Bound states of a waveguide link with two leads

· · A · · ·
· · B C · ·
· · D · · ·
· E F G H ·
I J · · K L
↓ · · · · ↓

The lettered columns are 3, 3, 2, 2, 3 and 2 wide, and the rows, from the top, 3, 3, 2, 2 and 2 high. Each arrow continues its row or column to infinity. With hard walls, bound the eigenvalues λₙ of −∇² below the continuum.

Bounds are rounded outwards (lower ones down, upper ones up).

The leads are 2 and 3 wide, so the continuum's edge is π²/9 = 1.096623. Cutting off the leads and separating these pieces, with Neumann conditions on all sides that aren't entirely wall, can only lower any level that lies below the edge:

piece | size | hard on | levels/π²
AB | 2×6 | left, top | (1/4)² + (1/12)² = 5/72; too high: (1/4)² + (1/4)² = 1/8
C | 2×3 | right, bottom, top | too high: (1/4)² + (1/3)² = 25/144
D | 2×2 | left, right | too high: (1/2)² + 0 = 1/4
EJ, HK | 3×4 | bottom, top | 0 + (1/4)² = 1/16; too high: (1/3)² + (1/4)² = 25/144
FG | 4×2 | bottom | 0 + (1/4)² = 1/16; too high: (1/4)² + (1/4)² = 1/8
I | 3×2 | left, top | (1/6)² + (1/4)² = 13/144; too high: (1/2)² + (1/4)² = 5/16
L | 2×2 | right, top | too high: (1/4)² + (1/4)² = 1/8

With five values below 1/9, at most five levels lie there. Hard walls around BC give 25/144, too high to show binding.

Hersch's method gives each shared border its own number p, and adds p∫ψ² over that border to the energy on one side and −p∫ψ² on the other, which changes nothing in total. Each rectangle then separates into intervals with these Robin coefficients at their ends (∞ at walls, 0 at leads), and the lettered part's energy is at least the lowest rectangle's level. The table gives each interval's two coefficients and its ground state, with rounded constants and coordinates measured within the rectangle, and adds up the exact levels, each rounded down.

cell | x ends: ground state | y ends: ground state | level ≥
A | (∞, ∞): sin(πx/2) | (−1.22, ∞): sinh(1.22(3−y)) | 2.467 − 1.485 = 0.982
B | (∞, 0.57): sin(1.04x) | (−0.37, 1.22): sinh(0.305(3−y) + 0.26) | 1.074 − 0.094 = 0.980
C | (−0.57, ∞): sinh(0.329(2−x)) | (∞, ∞): sin(πy/3) | −0.108 + 1.096 = 0.988
D | (∞, ∞): sin(πx/2) | (−1.21, 0.37): cosh(1.22(2−y) + 0.31) | 2.467 − 1.489 = 0.978
E | (∞, 0.68): sin(0.766x) | (−0.21, ∞): sin(0.623(2−y)) | 0.586 + 0.387 = 0.973
F | (−0.68, 1.2): sinh(0.651(2−x) + 0.61) | (∞, 1.21): sin(1.18y) | −0.424 + 1.400 = 0.976
G | (−1.2, −0.07): cosh(1.22(2−x) − 0.057) | (∞, ∞): sin(πy/2) | −1.490 + 2.467 = 0.977
H | (0.07, ∞): sin(0.565(3−x)) | (0.04, ∞): sin(0.810(2−y)) | 0.318 + 0.656 = 0.974
I | (∞, 0.14): sin(0.600x) | (0, ∞): cos(πy/4) | 0.360 + 0.616 = 0.976
J | (−0.14, ∞): sin(0.415(3−x)) | (∞, 0.21): sin(0.900y) | 0.172 + 0.810 = 0.982
K | (∞, 0.23): sin(0.639x) | (∞, −0.04): sin(0.759y) | 0.408 + 0.576 = 0.984
L | (−0.23, ∞): sin(0.603(2−x)) | (0, ∞): cos(πy/4) | 0.363 + 0.616 = 0.979

The lowest is 0.973, which is below the edge and decides nothing.

Cut each lead off. A hard wall at the cut raises the levels. A Robin wall with the coefficient κ = √(t − ε), where t is that lead's threshold, can only lower any level that lies below the energy ε. With ε at the edge, finite elements (Lehmann–Goerisch from below, Ritz from above) bracket the count:

lead kept, in widths | Robin levels ≥ | hard levels ≤ | count | time
0 | 1.289 | 1.426 | 0 | 0.5 s
1/2 | 1.208 | 1.395 | 0 | 0.3 s
3/2 | 1.138 | 1.263 | 0 | 0.3 s

So no level lies below the edge.